Lowest level of a quantum-well structure with 200 meV barriers

In this cross-section the outer rectangles reach to infinity. The inner columns are 8, 8 and 5 nm wide, and the inner rows, from the top, 8 and 6 nm high.

  1    2    3   [4]   5
  6   [7]  [8]  [9]  10
 11   12  [13] [14] [15]
 16   17   18   19   20

Brackets mark the well material, with V = 0 and effective mass m = 0.2. Elsewhere V = 200 meV and m = 0.22. Bound the lowest level E of −∇·c∇ + V in the plane, where c = (38.1/m) meV·nm², and its binding energy below the continuum of the quantum wells. Then bound the probabilities of some well-occupied rectangles.

Bounds, including those on the binding energy and probabilities, are rounded outwards (lower ones down, upper ones up). Gaps, binding energies and the probabilities' ranges come from the printed bounds.

In meV and nm, c = 190.5 in the well and 173.2 outside. Motion along any one column or row costs at least that line's one-dimensional lowest level ε.

line | well widths | ε ≥
column 1, 6, 11, 16 | no well | 200
column 2, 7, 12, 17 | 8 nm | 18.5
column 3, 8, 13, 18 | 14 nm | 7.2
column 4, 9, 14, 19 | unbounded | 0
column 5, 10, 15, 20 | 6 nm | 28.7
row 1, 2, 3, 4, 5 | 5 nm | 37.2
row 6, 7, 8, 9, 10 | 21 nm | 3.5
row 11, 12, 13, 14, 15 | unbounded | 0
row 16, 17, 18, 19, 20 | no well | 200

The outermost lines put the continuum's edge between 28.7310 and 28.7311. With ε as the potential along the other axis, and the smaller c throughout, the adiabatic bound is E ≥ 9.0 by columns and 8.0 by rows. Hard walls around a 13×14 nm rectangle give E ≤ 190.5×365π²/33124 ≤ 20.8, already a bound state.

Hersch's method gives each shared border its own number p, and adds p∫ψ² over that border to the energy on one side and −p∫ψ² on the other, which changes nothing in total. Each rectangle then separates into intervals with these Robin coefficients at their ends (c∂ψ/∂n + pψ = 0), and E is at least the lowest rectangle's level. The table gives each interval's two coefficients and its ground state, with rounded constants and coordinates measured within the rectangle, and adds up the exact levels, each rounded down.

rectangle | x ends: ground state | y ends: ground state | level ≥
1 | (open, −154): exp(0.889x) | (−93, open): exp(−0.537y) | 200 − 137.0 − 50.0 = 13.0
2 | (154, 32): sin(0.244x + 0.27) | (−185, open): exp(−1.07y) | 200 + 10.3 − 197.7 = 12.6
3 | (−32, −64): cosh(0.375x − 0.54) | (−168, open): exp(−0.970y) | 200 − 24.4 − 163.0 = 12.6
4 | (64, 180): sin(0.382(5−x) + 0.38) | (−53, open): exp(−0.278y) | 27.7 − 14.8 = 12.9
5 | (−180, open): exp(−1.04x) | (−2, open): exp(−0.0115y) | 200 − 187.1 − 0.1 = 12.8
6 | (open, −187): exp(1.08x) | (180, 93): sin(0.295y + 0.28) | 200 − 202.0 + 15.0 = 13.0
7 | (187, −33): sinh(0.152x + 0.16) | (118, 185): sin(0.299(8−y) + 0.30) | −4.5 + 17.0 = 12.5
8 | (33, 9): cos(0.147x − 0.87) | (15, 168): sin(0.211(8−y) + 0.24) | 4.1 + 8.5 = 12.6
9 | (−9, 161): sin(0.221(5−x) + 0.26) | (−2, 53): sin(0.131(8−y) + 0.44) | 9.2 + 3.2 = 12.4
10 | (−161, open): exp(−0.930x) | (−80, 2): cosh(0.462(8−y) + 0.025) | 200 − 149.7 − 37.1 = 13.2
11 | (open, −5): exp(0.0289x) | (172, −180): cosh(1.04y + 1.9) | 200 − 0.2 − 187.1 = 12.7
12 | (5, −136): cosh(0.785x + 0.037) | (35, −118): cosh(0.682y + 0.31) | 200 − 106.9 − 80.5 = 12.6
13 | (136, 13): sin(0.202x + 0.28) | (183, −15): sin(0.157y + 0.16) | 7.8 + 4.7 = 12.5
14 | (−13, 44): sin(0.115(5−x) + 0.46) | (181, 2): sin(0.230y + 0.24) | 2.5 + 10.0 = 12.5
15 | (−44, open): exp(−0.231x) | (178, 80): sin(0.349y + 0.36) | −10.2 + 23.1 = 12.9
16 | (open, −52): exp(0.300x) | (open, −172): exp(0.993y) | 200 − 15.7 − 170.9 = 13.4
17 | (52, −176): cosh(1.02x + 0.30) | (open, −35): exp(0.202y) | 200 − 178.9 − 7.1 = 14.0
18 | (176, 7): sin(0.198x + 0.19) | (open, −183): exp(1.06y) | 200 + 6.7 − 193.4 = 13.3
19 | (−7, 27): cos(0.118x + 0.33) | (open, −181): exp(1.05y) | 200 + 2.4 − 189.2 = 13.2
20 | (−27, open): exp(−0.156x) | (open, −178): exp(1.03y) | 200 − 4.3 − 183.0 = 12.7

Hence E ≥ 12.4, set by rectangle 9. Subdividing tightens this. Each row below uses the optimal p on its grid for the lower bound, and Rayleigh–Ritz with piecewise biquadratic functions for the upper one. Those end in exponential tails.

parts per inner side | per open side | numbers p | lower | upper | gap/binding | time
1 | 1 | 31 | 12.61 | 14.05 | 9.2% | 5 ms
2 | 2 | 142 | 12.85 | 13.17 | 2.0% | 20 ms
4 | 4 | 604 | 13.001 | 13.087 | 0.55% | 50 ms
8 | 8 | 2488 | 13.054 | 13.077 | 0.15% | 0.4 s
16 | 17 | 10676 | 13.0699 | 13.0754 | 0.035% | 2.7 s

It binds by 15.6556 to 15.6612 meV (the table divides by the first), where the adiabatic bound allows 19.8 and the certificate 16.4.

Add a potential ±v where the ground state has probability P. As a trial state it gives E(±v) ≤ E ± vP, so with E ≤ 13.0754, Hersch's lower bounds on E(+v) and E(−v) confine P.

place | v | E(+v) ≥ | E(−v) ≥ | proved range of P | best trial state
8 | 1 | 13.4864 | 12.6085 | 41.1% to 46.7% | 43.9%
13 | 1 | 13.2577 | 12.8427 | 18.2% to 23.3% | 20.8%
9 | 2 | 13.3668 | 12.7129 | 14.5% to 18.2% | 16.3%
14 | 2 | 13.2553 | 12.8326 | 8.9% to 12.2% | 10.6%
the barrier | 5 | 13.1033 | 13.0043 | 0.5% to 1.5% | 1.0%